Seven quantum particles joined as a network of 8 bonds: bounds from springs

Seven distinguishable particles of mass 1, except that numbers 4 and 5 have mass 4, move in the two-dimensional continuum at zero total momentum. They are bonded along 12, 13, 16, 23, 25, 34, 45, 67, and H = Σpᵢ²/2mᵢ + Σ_bonds v(r), with ħ = 1. Bound the ground-state energy E for v = −1/r and v = r.

Bounds are rounded outwards (lower ones down, upper ones up), and the constants in their formulas in the safe direction. Percentages come from the printed numbers.

If the kinetic energy is at least Σap², with each p conjugate to its bond, then E is at least the sum of the lowest levels e(a) of ap² + v. The naive split divides each particle's 1/2m equally among its bonds. Any springs kr²/2 on the bonds give a split that wastes nothing: if their ground state has ⟨r²⟩ = D on a bond, then a = kD²/2 and p = Σₗ⟨rₗ·r⟩pₗ/⟨r²⟩ (optimized Hall–Post). In the tables D, a and e are rounded down in turn, and sums count each bond of a row. For k = 1 the normal modes' z = ω² solve (4z² − 19z + 11)(4z⁴ − 33z³ + 83z² − 69z + 13) = 0, and are 0.263, 0.675, 1.14, 2.49, 4.08, 4.36, so Σω = ΣD ≈ 8.09.
bonds | naive a | D | a
12, 13 | 1/6 + 1/6 = 1/3 | 1.05659 | 0.55819
16 | 1/6 + 1/4 = 5/12 | 1.24935 | 0.78043
23 | 1/6 + 1/6 = 1/3 | 1.02265 | 0.52290
25, 34 | 1/6 + 1/16 = 11/48 | 0.87277 | 0.38086
45 | 1/16 + 1/16 = 1/8 | 0.60068 | 0.18040
67 | 1/4 + 1/2 = 3/4 | 1.35416 | 0.91687

For v = −1/r, scaling gives e(a) = −1/a. The best springs obey k ∝ 1/D^(3/2), solved by iteration (0.05 s) and rounded.
bond | naive e | e at k = 1 | tuned k | D | a | e
12 (×2) | −3.000 | −1.792 | 0.091 | 3.3826 | 0.5206 | −1.921
16 | −2.400 | −1.282 | 0.033 | 6.6158 | 0.7221 | −1.385
23 | −3.000 | −1.913 | 0.12 | 2.7809 | 0.4640 | −2.156
25 (×2) | −4.364 | −2.626 | 0.2 | 1.9983 | 0.3993 | −2.505
45 | −8.000 | −5.544 | 1 | 0.6830 | 0.2332 | −4.289
67 | −1.334 | −1.091 | 0.019 | 9.6214 | 0.8794 | −1.138
Summing over bonds gives E ≥ −29.462 (naive), −18.666 (k = 1) and −17.820 (tuned k). Parabolas α + 9.88 kr²/2 that touch v lie above it, so envelope theory gives Σα + Σω ≤ −13.357 + 2.833 × √9.88, and E ≤ −4.452. A Gaussian with variances sD has ⟨H⟩ ≤ 0.70822/s − 6.2954/√s, so E ≤ −13.990 at s = 0.0506. Write it as exp(−ρ²/4s). Any function of this hyperradius ρ sees at most −0.23608∇² − 20.410/ρ in 12 dimensions, the operator that reproduces those terms, so E ≤ −14.582.
Thus −17.820 ≤ E ≤ −14.582. Relative to the best upper bound, the three splits fall short by 102%, 28% and 22%, and the envelope misses by 69%. Tuning the springs closes 21% of the gap left at k = 1.

For v = r, scaling gives e(a) ≥ 1.73721 a^(1/3). The best springs obey k ∝ 1/√D, solved by iteration (0.05 s) and rounded.
bond | naive e | e at k = 1 | tuned k | D | a | e
12 (×2) | 1.204 | 1.43036 | 0.7 | 1.25693 | 0.55295 | 1.42587
16 | 1.297 | 1.59942 | 0.63 | 1.56836 | 0.77482 | 1.59558
23 | 1.204 | 1.39956 | 0.72 | 1.19422 | 0.51341 | 1.39104
25 (×2) | 1.063 | 1.25923 | 0.79 | 0.98470 | 0.38300 | 1.26159
45 | 0.868 | 0.98159 | 1 | 0.62032 | 0.19239 | 1.00287
67 | 1.578 | 1.68767 | 0.59 | 1.75918 | 0.91294 | 1.68525
Summing over bonds gives E ≥ 9.481 (naive), 11.04742 (k = 1) and 11.04966 (tuned k). Parabolas α + 1.38 kr²/2 that touch v lie above it, so envelope theory gives Σα + Σω ≤ 4.008 + 6.822 × √1.38, and E ≤ 12.023. A Gaussian with variances sD has ⟨H⟩ ≤ 1.70543/s + 10.8863 √s, so E ≤ 11.091 at s = 0.461. Functions of its hyperradius see at most −0.568477∇² + 3.20869 ρ in 12 dimensions, so E ≤ 11.081.
Thus 11.04966 ≤ E ≤ 11.081. Relative to the best upper bound, the three splits fall short by 14%, 0.30% and 0.28%, and the envelope misses by 8.5%. Tuning the springs closes 7% of the gap left at k = 1.